Which solvable potential comes closest to a sum of two powers?

In the continuum in three dimensions, H = −∇² + V(r) (ħ = 1, mass ½), with V(r) = r² + 15√r. With n radial nodes, bound the levels (n = 1, ℓ = 2), (n = 2, ℓ = 1), (n = 0, ℓ = 4) and (n = 0, ℓ = 6) by pointwise comparison with solvable potentials. Errors, in brackets, are relative to the kinetic energy.

Bounds are rounded outwards (lower ones down, upper ones up). Errors and the gap come from the printed numbers.

Let U be V plus the centrifugal term. If U − W ≥ c everywhere, min–max puts each level above c plus W's level, and U − W ≤ c puts it below. Each c is proved in interval arithmetic, for rounded parameters. Only some of the forms tried are listed. On each side the last is the best, leaving aside any that barely improves on a simpler one. Errors are measured from the middle of the node count's interval.

For n = 1, ℓ = 2, U = r² + 15√r + 6/r², and a validated node count gives 31.550 < E < 31.551, with a kinetic energy near 8.46.
- The pseudoharmonic form, W = s(s − 1)/r² + b²r², has the level b(4n + 2s + 1). With s = 1.73 and b = 1: W = 1.2629/r² + r² and U − W ≥ 19.647, tightest at r ≈ 1.1. Adding 1·8.46 ≈ 8.460 gives E ≥ 28.10 (41%).
- The Pöschl–Teller form, W = α²s(s − 1)/sinh²(αr) − α²b(b + 1) sech²(αr), has the level −α²(b − s − 2n)² if b > s + 2n. With α = 0.32, s = 2.77 and b = 18.7: W = 0.50205696/sinh²(0.32r) − 37.723136 sech²(0.32r) and U − W ≥ 51.29, tightest at r ≈ 0.80 and 2.2. Adding −(0.32·13.93)² ≈ −19.8702 gives E ≥ 31.41 (1.7%).
- Oscillator, with s = 3 and b = 1.57: W = 6/r² + 2.4649r² and U − W ≤ 15.39, tightest at r ≈ 1.9. Adding 1.57·11 ≈ 17.270 gives E ≤ 32.66 (13%).
- The trigonometric Rosen–Morse form, W = s(s − 1)α²/sin²(αr) − bα cot(αr), has the level −b²/(2n + 2s)² + α²(n + s)² inside a wall at π/α. With α = 0.7, s = 3.88 and b = 17.2: W = 5.475456/sin²(0.7r) − 12.04 cot(0.7r) and U − W ≤ 23.23, tightest at r ≈ 0.80 and 2.2. Adding 3.416² − (17.2/9.76)² ≈ 8.563 gives E ≤ 31.80 (2.9%).
- From above, the search found no gain from moving s away from 3 in the oscillator form.
The gap is 4.6%. This is how far the two best curves lie from U:
r | 0.56 | 0.88 | 1.9 | 2.4 | 2.9
probability inside r | 2% | 15% | 46% | 84% | 98%
Pöschl–Teller, below | 0.450 | 0.020 | 0.068 | 0.040 | 0.576
trigonometric Rosen–Morse, above | 0.949 | 0.030 | 0.131 | 0.052 | 1.330

For n = 2, ℓ = 1, U = r² + 15√r + 2/r², and a validated node count gives 34.124 < E < 34.125, with a kinetic energy near 9.48.
- The Coulomb form, W = s(s − 1)/r² − b/r, has the level −b²/(2n + 2s)². With s = 2 and b = 21.1: W = 2/r² − 21.1/r and U − W ≥ 34.685, tightest at r ≈ 1.5. Adding −(21.1/8)² ≈ −6.956 gives E ≥ 27.72 (68%).
- Pöschl–Teller, with α = 0.33, s = 1.8 and b = 18.5: W = 0.156816/sinh²(0.33r) − 39.285675 sech²(0.33r) and U − W ≥ 51.335, tightest at r ≈ 0.55 and 2.4. Adding −(0.33·12.7)² ≈ −17.564 gives E ≥ 33.77 (3.7%).
- Oscillator, with s = 2 and b = 1.5: W = 2/r² + 2.25r² and U − W ≤ 16.226, tightest at r ≈ 2.1. Adding 1.5·13 ≈ 19.500 gives E ≤ 35.73 (17%).
- Trigonometric Rosen–Morse, with α = 0.73, s = 2.88 and b = 14.7: W = 2.88533376/sin²(0.73r) − 10.731 cot(0.73r) and U − W ≤ 24.429, tightest at r ≈ 0.57 and 2.5. Adding 3.5624² − (14.7/9.76)² ≈ 10.422 gives E ≤ 34.86 (7.8%).

For n = 0, ℓ = 4, U = r² + 15√r + 20/r², and a validated node count gives 32.2877 < E < 32.2878, with a kinetic energy near 8.58.
- Pseudoharmonic, with s = 3.21 and b = 1: W = 7.0941/r² + r² and U − W ≥ 24.007, tightest at r ≈ 1.6. Adding 1·7.42 ≈ 7.420 gives E ≥ 31.42 (10%).
- Pöschl–Teller, with α = 0.24, s = 4.66 and b = 29: W = 0.98240256/sinh²(0.24r) − 50.112 sech²(0.24r) and U − W ≥ 66.3852, tightest at r ≈ 1.4 and 2.3. Adding −(0.24·24.34)² ≈ −34.1243 gives E ≥ 32.260 (0.32%).
- Oscillator, with s = 5 and b = 1.57: W = 20/r² + 2.4649r² and U − W ≤ 15.39, tightest at r ≈ 1.9. Adding 1.57·11 ≈ 17.270 gives E ≤ 32.66 (4.3%).
- Trigonometric Rosen–Morse, with α = 0.57, s = 6.26 and b = 28: W = 10.69817724/sin²(0.57r) − 15.96 cot(0.57r) and U − W ≤ 24.6077, tightest at r ≈ 1.4 and 2.3. Adding 3.5682² − (28/12.52)² ≈ 7.7305 gives E ≤ 32.339 (0.60%).

For n = 0, ℓ = 6, U = r² + 15√r + 42/r², and a validated node count gives 38.3699 < E < 38.3700, with a kinetic energy near 10.8.
- Pseudoharmonic, with s = 4.85 and b = 1: W = 18.6725/r² + r² and U − W ≥ 27.025, tightest at r ≈ 2.1. Adding 1·10.7 ≈ 10.700 gives E ≥ 37.72 (6.0%).
- Pöschl–Teller, with α = 0.19, s = 6.63 and b = 42.8: W = 1.34750109/sinh²(0.19r) − 67.674504 sech²(0.19r) and U − W ≥ 85.5821, tightest at r ≈ 1.7 and 2.6. Adding −(0.19·36.17)² ≈ −47.2285 gives E ≥ 38.353 (0.16%).
- Oscillator, with s = 7 and b = 1.44: W = 42/r² + 2.0736r² and U − W ≤ 17.07, tightest at r ≈ 2.3. Adding 1.44·15 ≈ 21.600 gives E ≤ 38.67 (2.8%).
- Trigonometric Rosen–Morse, with α = 0.48, s = 8.62 and b = 40.8: W = 15.13368576/sin²(0.48r) − 19.584 cot(0.48r) and U − W ≤ 26.8843, tightest at r ≈ 1.8 and 2.6. Adding 4.1376² − (40.8/17.24)² ≈ 11.5190 gives E ≤ 38.404 (0.32%).

By these comparisons, the step from (n = 1, ℓ = 2) up to (n = 0, ℓ = 4) is between 0.46 and 0.93, which proves their order.